Is Seidl's plan optimal for four particles with a Gaussian repulsion?

On a continuous line, the unit cells from x = 0 to 11 have constant densities ρ = A 0.2, B 0.4, C 0.2, D 0.6, E 0.4, F 0.3, G 0.3, H 0.3, J 0.5, K 0.5, L 0.3. Pairs at distance d repel with w = exp(−d²/20.25). V is the least mean repulsion of any plan, a joint distribution of the 4 positions with density ρ.

Bounds on V are rounded outwards (lower ones down, upper ones up), and percentages come from the printed numbers. Numbers after “at least” are rounded down, and those after “within” up, as is the constant κ.

With ∫xρ = 23.1 and ∫x²ρ ≈ 170.9333, the mean d² of a pair is at most (2/3)(170.9333 − 533.61/4) ≈ 25.021, which would need a fixed centre of mass. As w is falling and convex in d², V ≥ 1.743.

The running totals of ρ are 0.2, 0.6, 0.8, 1.4, 1.8, 2.1, 2.4, 2.7, 3.2, 3.7, 4. Seidl's plan puts particles where they reach t, t + 1, t + 2 and t + 3, for t uniform in (0, 1), moving linearly through
t | positions | repulsion, at the unrounded positions
0 | 0, 3.33, 5.67, 8.6 | 2.481
0.1 | 0.5, 3.5, 6, 8.8 | 2.562
0.2 | 1, 3.67, 6.33, 9 | 2.645
0.4 | 1.5, 4, 7, 9.4 | 2.635
0.6 | 2, 4.5, 7.67, 9.8 | 2.647
0.7 | 2.5, 4.75, 8, 10 | 2.736
0.8 | 3, 5, 8.2, 10.33 | 2.801
1 | 3.33, 5.67, 8.6, 11 | 2.725
Integrating over t gives V ≤ 2.66749. The plan would be optimal if w were convex in d, but w is concave below d ≈ 3.18. The tangent at d = 5.05 stays under w down to 0, and using it on that stretch makes w convex and gives V ≥ 2.41662. The two differ because neighbours come within 2.00.

A plan on cell centres becomes a continuous one, with the same distances, when all particles slide together across their cells. This one gives V ≤ 2.631:
probability | cells | d | repulsion, rounded
0.1 | AEGK | 4, 6, 9, 2, 5, 3 | 0.454 + 0.169 + 0.018 + 0.821 + 0.291 + 0.641 = 2.394
0.1 | AFFL | 5, 5, 10, 0, 5, 5 | 0.291 + 0.291 + 0.007 + 1.000 + 0.291 + 0.291 = 2.171
0.1 | BEGK | 3, 5, 8, 2, 5, 3 | 0.641 + 0.291 + 0.042 + 0.821 + 0.291 + 0.641 = 2.727
0.2 | BEHK | 3, 6, 8, 3, 5, 2 | 0.641 + 0.169 + 0.042 + 0.641 + 0.291 + 0.821 = 2.605
0.1 | BFGL | 4, 5, 9, 1, 5, 4 | 0.454 + 0.291 + 0.018 + 0.952 + 0.291 + 0.454 = 2.460
0.2 | CDJJ | 1, 6, 6, 5, 5, 0 | 0.952 + 0.169 + 0.169 + 0.291 + 0.291 + 1.000 = 2.872
0.1 | DDHL | 0, 4, 7, 4, 7, 3 | 1.000 + 0.454 + 0.089 + 0.454 + 0.089 + 0.641 = 2.727
0.1 | DDJK | 0, 5, 6, 5, 6, 1 | 1.000 + 0.291 + 0.169 + 0.291 + 0.169 + 0.952 = 2.872

For a lower bound, take any plan and round each coordinate up or down at random, independently and without bias, to a mesh of spacing h. That adds a variance of h²/6 on average, so if w″ ≤ κ the repulsion rises by at most κh²/6 for each pair, or κh² in all. Here w″ peaks at d² = 30.375, and κ = 0.0441 suffices. Whatever the plan, each cell's weight goes equally to its ends, giving node occupations m. So for any potential u on the nodes, the rounded plan costs at least the mesh bound, Σmu + min(repulsion − Σu), minimized over all their configurations. For h = 1, with an optimal u rounded:
x = 0, 1, 2, 3, 4, 5, 6, 7, 8, 9, 10, 11: m = 0.1, 0.3, 0.3, 0.4, 0.5, 0.35, 0.3, 0.3, 0.4, 0.5, 0.4, 0.15; u = 0, 0.296, 0.629, 0.962, 1.199, 1.32, 1.365, 1.299, 1.136, 0.899, 0.566, 0.233
Rounded down, Σmu is 3.6882 and the minimum is −1.0880, with particles at 1, 6, 6 and 11.

Finer meshes, with upper bounds from sliding plans across cells of side h (the best of which stands for V in gap/V), give
h | nodes | mesh bound | κh², rounded up | V ≥ | V ≤ | gap/V | time
1 | 12 | 2.600 | 0.045 | 2.555 | 2.631 | 2.9% | 0.03 s
1/2 | 23 | 2.6079 | 0.0111 | 2.5968 | 2.6161 | 0.74% | 0.04 s
1/4 | 45 | 2.6103 | 0.0028 | 2.6075 | 2.6123 | 0.18% | 0.3 s
1/8 | 89 | 2.61091 | 0.00069 | 2.61022 | 2.61141 | 0.046% | 2 s

In the finest mesh plan, particles can coincide, and the centre of mass has variance 0.063, against 0.62 in Seidl's. A particle's mean distance to its nearest neighbour, by its cell, is (uncertified)
cell | A | B | C | D | E | F | G | H | J | K | L
Seidl's plan | 3.00 | 2.54 | 2.25 | 2.42 | 2.38 | 2.25 | 2.55 | 2.20 | 2.44 | 2.33 | 2.20
mesh plan | 4.48 | 3.18 | 1.33 | 0.66 | 2.09 | 0.70 | 1.66 | 1.96 | 0.52 | 2.17 | 4.08

The best of these bounds are 2.61022 ≤ V ≤ 2.61141, so Seidl's plan is too high by at least 2.1%. Changing the range in w = exp(−d²/s), and taking the better of the mesh h = 1/8 and the bounds from Seidl's plan:
s | V ≥ | V ≤ | Seidl's plan | which is
2.25 | 0.1894 | 0.1895 | 0.1895 | optimal, as the tangent at d = 1.69 leaves w unchanged at all its distances
6.25 | 1.0526 | 1.0551 | 1.0551 | within 0.24%, but not proved optimal
49 | 3.9282 | 3.9290 | 4.0002 | too high by at least 1.8%
182.25 | 5.2677 | 5.2681 | 5.3084 | too high by at least 0.76%